A Peierls distortion of the t–J model on a chain with four-rings and eight sites per cell at n = 1/2

Spin-½ electrons move on an infinite one-dimensional lattice with sites A, B, C, D, E, F, G and L in each cell, and the operators c are projected so that no site is doubly occupied. Each cell's bonds, with the far end's cell offset in brackets, are of four types:
  α: A–B, A–D, E–F, E–L
  β: A–G, E–C(1)
  γ: B–C, C–D, F–G, G–L
  δ: C–G, G–C(1)
Coordination numbers are 3 for A and E, 2 for B, D, F and L, and 5 for C and G.

  H = Σ_bonds [−t T_ij + J(S_i·S_j − (1/4) n_i n_j)],

with T_ij = Σ_σ (c†_iσ c_jσ + h.c.), n_i = n_i↑ + n_i↓ and S_i the spin at i. Here t = 1 and J = 0.2. There are n = 1/2 electrons per site, or 4 per cell, and e is the ground-state energy per site. A static distortion multiplies t by 1 + u on B–C and C–D, and by 1 − u on F–G and G–L, at an elastic cost Ku² per site, with |u| ≤ 1. For which K does the minimum of Φ = e(u) + Ku² provably lie at u ≠ 0, and where?

Bounds on e, Φ and |u| are rounded outwards (lower ones down, upper ones up), and the limits on K down. Gaps come from the printed numbers.

Lower bounds come from Anderson's argument. In a symmetry-averaged state equivalent terms have equal means, so one cell of H − μ Σ n_i has the same mean as any cluster operator h with the same total coefficient for each type of term. That mean is at least the lowest level of h over all particle numbers, or the sum of these if several clusters share h. The equivalent sites are A ~ E, B ~ D ~ F ~ L and C ~ G. At u ≠ 0 only the symmetries that keep the distortion count, so some types split. The coefficients are optimized on the sites E0 A1 B1 C1 G1 (I) and E0 F0 G0 L0 C1 (II), and then on A0 E0 F0 G0 L0 A1 B1 C1 D1 G1, in 3 s a point. Sites are named by position, so B1 is site B of cell 1. Upper bounds are from matrix-product states of bond dimension up to 56. The gap between the two is given relative to the energy 0.8197 that the undistorted trial state gains over uncorrelated sites, filled at random. At u = 0 these have energy −0.0188.

At u = 0, with sites numbered from 1 as listed, the coefficients on five sites, at μ = 0.51, round to
  h on I = −0.03 T_23 − 0.07 T_14 − 0.05 T_25 − 0.08 T_34 − 0.11 T_45 − 0.03 S_2·S_3 + 0.12 S_1·S_4 + 0.04 S_2·S_5 − 0.06 S_3·S_4 + 0.02 S_4·S_5 − 0.01 n_2 n_3 + 0.1 n_1 n_4 − 0.02 n_2 n_5 − 0.01 n_3 n_4 + 0.01 n_4 n_5 − 0.03 n_1 − 0.03 n_3 + 0.03 n_5.
  h on II = −3.97(T_12 + T_14)/2 − 1.88 T_15 − 3.92(T_23 + T_34)/2 − 1.89 T_35 + 0.83(S_1·S_2 + S_1·S_4)/2 + 0.24 S_1·S_5 + 0.86(S_2·S_3 + S_3·S_4)/2 + 0.38 S_3·S_5 − 0.19(n_1 n_2 + n_1 n_4)/2 − 0.18 n_1 n_5 − 0.19(n_2 n_3 + n_3 n_4)/2 − 0.11 n_3 n_5 − 0.99 n_1 − 2.01(n_2 + n_4)/2 − 0.34 n_3 − 0.71 n_5.
With 0, 1, 2, … electrons the lowest levels are about 0.00, −0.16, −0.224, −0.224, −0.222, −0.09 on I; 0.00, −5.57, −9.080, −9.079, −8.09, −5.69 on II. The proved minima give e ≥ [−0.2239 − 9.0805 + 0.51 × 4]/8 ≥ −0.9081. A separate certificate, not shown, has less rounded coefficients, and its own minima over all particle numbers give −0.9079.

At u = 0.5, the coefficients on five sites, at μ = 0.13, round to
  h on I = −2 T_23 − T_25 − 3 T_34 − T_45 − 0.58 T_14 + 0.4 S_2·S_3 + 0.2 S_2·S_5 + 0.4 S_3·S_4 + 0.2 S_4·S_5 + 0.52 S_1·S_4 − 0.1 n_2 n_3 − 0.05 n_2 n_5 − 0.1 n_3 n_4 − 0.05 n_4 n_5 − 0.13 n_2 − 0.26 n_3 − 0.04 n_4 + 0.02 n_1 − 0.1 n_5.
  h on II = −2(T_12 + T_14)/2 − (T_23 + T_34)/2 − 0.42 T_15 − T_35 + 0.4(S_1·S_2 + S_1·S_4)/2 + 0.4(S_2·S_3 + S_3·S_4)/2 − 0.32 S_1·S_5 + 0.2 S_3·S_5 − 0.1(n_1 n_2 + n_1 n_4)/2 − 0.1(n_2 n_3 + n_3 n_4)/2 − 0.05 n_1 n_5 − 0.05 n_3 n_5 − 0.09 n_5 − 0.15 n_1 − 0.26(n_2 + n_4)/2 − 0.03 n_3.
The levels are about 0.00, −4.05, −5.498, −5.499, −4.57, −1.60 on I; 0.00, −1.93, −3.097, −3.100, −2.36, −1.27 on II. The proved minima give e ≥ [−5.4990 − 3.1003 + 0.13 × 4]/8 ≥ −1.0100. A separate certificate with less rounded coefficients gives −1.0097.

The table's other lower bounds, including all those on 10 sites, come from separate certificates that are not shown. Unless stated otherwise, what follows uses the better lower bound in each row.
u | lower bound, 5 sites | lower bound, 10 sites | upper bound | gap
0 | −0.9079 | −0.8455 | −0.8385 | 0.85%
0.1 | −0.9884 | −0.8519 | – | –
0.2 | −0.9920 | −0.8507 | −0.8392 | 1.4%
0.3 | −0.9967 | −0.8500 | −0.8402 | 1.2%
0.4 | −1.0025 | −0.8500 | −0.8416 | 1.0%
0.5 | −1.0097 | −0.8506 | −0.8435 | 0.87%
0.6 | −1.0184 | −0.8526 | −0.8461 | 0.79%
0.8 | −1.0414 | −0.8609 | −0.8545 | 0.78%
1 | −1.0754 | −0.8781 | – | –

The lattice distorts if some trial state has Φ below the lower bound at u = 0:
  u = 0.2: −0.8392 is too high
  u = 0.3: −0.8402 is too high
  u = 0.4: −0.8416 is too high
  u = 0.5: −0.8435 is too high
  u = 0.6: (−0.8455 + 0.8461)/0.6² proves it for K < 0.001
  u = 0.8: (−0.8455 + 0.8545)/0.8² proves it for K < 0.014
So u ≠ 0 for every K < 0.014. The bound from five sites would prove nothing. If the trial energy at u = 0 were exact, the limit would be 0.025.

A symmetry reverses u, and e is concave in u since H is linear in it. So between grid points e lies above the chords of the lower bounds. At K = 0.011 the best trial state has Φ ≤ −0.8545 + 0.011 × 0.8² ≤ −0.8474.
range of u | slope of the chord | Φ is at least | verdict
0 to 0.1 | −0.064 | −0.8518 | possible
0.1 to 0.2 | 0.012 | −0.8518 | possible
0.2 to 0.3 | 0.007 | −0.8503 | possible
0.3 to 0.4 | 0 | −0.8491 | possible
0.4 to 0.5 | −0.006 | −0.8483 | possible
0.5 to 0.6 | −0.02 | −0.8487 | possible
0.6 to 0.8 | −0.0415 | −0.8539 | possible
0.8 to 1 | −0.086 | −0.8671 | possible
Solving for the crossings, and rounding outwards, leaves 0.02 ≤ |u| ≤ 1.

At K = 0.0077, u = 0.8 gives Φ ≤ −0.8495, which leaves 0.06 ≤ |u| ≤ 0.29 or 0.57 ≤ |u| ≤ 1. At K = 0.02, u = 0.8 gives Φ ≤ −0.8417, which leaves every u. At K = 0.07, u = 0 gives Φ ≤ −0.8385, which leaves |u| ≤ 0.41.